Eight quantum particles joined as a tree with two leaves: bounds from springs

Eight distinguishable particles of mass 1 move in the two-dimensional continuum at zero total momentum. They are bonded along 12, 13, 26, 34, 45, 67, 78, and H = Σpᵢ²/2mᵢ + Σ_bonds v(r), with ħ = 1. Bound the ground-state energy E for v = ln r and v = r⁶.

Bounds are rounded outwards (lower ones down, upper ones up), and the constants in their formulas in the safe direction. Percentages come from the printed numbers.

If the kinetic energy is at least Σap², with each p conjugate to its bond, then E is at least the sum of the lowest levels e(a) of ap² + v. The naive split divides each particle's 1/2m equally among its bonds. Any springs kr²/2 on the bonds give a split that wastes nothing: if their ground state has ⟨r²⟩ = D on a bond, then a = kD²/2 and p = Σₗ⟨rₗ·r⟩pₗ/⟨r²⟩ (optimized Hall–Post). In the tables D, a and e are rounded down in turn, and sums count each bond of a row. For k = 1 the normal modes' z = ω² solve (z − 2)(z² − 4z + 2)(z⁴ − 8z³ + 20z² − 16z + 2) = 0, and are 0.152, 0.586, 1.23, 2, 2.77, 3.41, 3.85, so Σω = ΣD ≈ 9.15.
bonds | naive a | D | a
12 | 1/4 + 1/4 = 1/2 | 1.28145 | 0.82105
13, 26 | 1/4 + 1/4 = 1/2 | 1.28359 | 0.82380
34, 67 | 1/4 + 1/4 = 1/2 | 1.29401 | 0.83723
45, 78 | 1/4 + 1/2 = 3/4 | 1.35825 | 0.92242

For v = ln r, scaling gives e(a) ≥ 0.526508 + (ln a)/2. The best springs obey k ∝ 1/D, solved by iteration (0.06 s) and rounded.
bond | naive e | e at k = 1 | tuned k | D | a | e
12 | 0.1799 | 0.42792 | 1 | 1.28172 | 0.82140 | 0.42813
13 (×2) | 0.1799 | 0.42959 | 1 | 1.28461 | 0.82511 | 0.43038
34 (×2) | 0.1799 | 0.43767 | 0.98 | 1.30914 | 0.83978 | 0.43920
45 (×2) | 0.3826 | 0.48613 | 0.89 | 1.43632 | 0.91804 | 0.48375
Summing over bonds gives E ≥ 1.6647 (naive), 3.13470 (k = 1) and 3.13479 (tuned k). Parabolas α + 0.609 kr²/2 that touch v lie above it, so envelope theory gives Σα + Σω ≤ −1.6274 + 8.9736 × √0.609, and E ≤ 5.3755. A Gaussian with variances sD has ⟨H⟩ ≤ 2.2434/s + 3.5 ln s + 1.4118, so E ≤ 3.3552 at s = 0.641. Write it as exp(−ρ²/4s). Any function of this hyperradius ρ sees at most −0.64098∇² + 7 ln ρ − 7.5689 in 14 dimensions, the operator that reproduces those terms, so E ≤ 3.3142. On a tree, a product of two-body ground states has no cross terms, so E ≤ 7 e(1) ≤ 3.6856, as e(1) ≤ 0.526509.
Thus 3.13479 ≤ E ≤ 3.3142. Relative to ⟨T⟩ = 3.5, the three splits fall short by 47%, 5.1% and 5.1%, and the envelope misses by 59%. Tuning the springs closes under 1% of the gap left at k = 1.

For v = r⁶, scaling gives e(a) ≥ 2.60938 a^(3/4). The best springs obey k ∝ D², solved by iteration (0.07 s) and rounded.
bond | naive e | e at k = 1 | tuned k | D | a | e
12 | 1.551 | 2.2506 | 0.94 | 1.32157 | 0.82087 | 2.2503
13 (×2) | 1.551 | 2.2563 | 0.94 | 1.32337 | 0.82311 | 2.2549
34 (×2) | 1.551 | 2.2838 | 0.95 | 1.32651 | 0.83582 | 2.2809
45 (×2) | 2.102 | 2.4560 | 1 | 1.35991 | 0.92467 | 2.4605
Summing over bonds gives E ≥ 11.959 (naive), 16.2428 (k = 1) and 16.2429 (tuned k). Parabolas α + 3.34 kr²/2 that touch v lie below it, so envelope theory gives Σα + Σω ≥ −5.471 + 8.970 × √3.34, and E ≥ 10.922. A Gaussian with variances sD has ⟨H⟩ ≤ 2.2427/s + 798.82 s³, so E ≤ 17.097 at s = 0.175. Functions of its hyperradius see at most −0.64078∇² + 0.19813 ρ⁶ in 14 dimensions, so E ≤ 16.843. On a tree, a product of two-body ground states has no cross terms, so E ≤ 7 e(1) ≤ 18.266, as e(1) ≤ 2.60939.
Thus 16.2429 ≤ E ≤ 16.843. Relative to the best upper bound, the three splits fall short by 29%, 3.6% and 3.6%, and the envelope misses by 35%. Tuning the springs closes under 1% of the gap left at k = 1.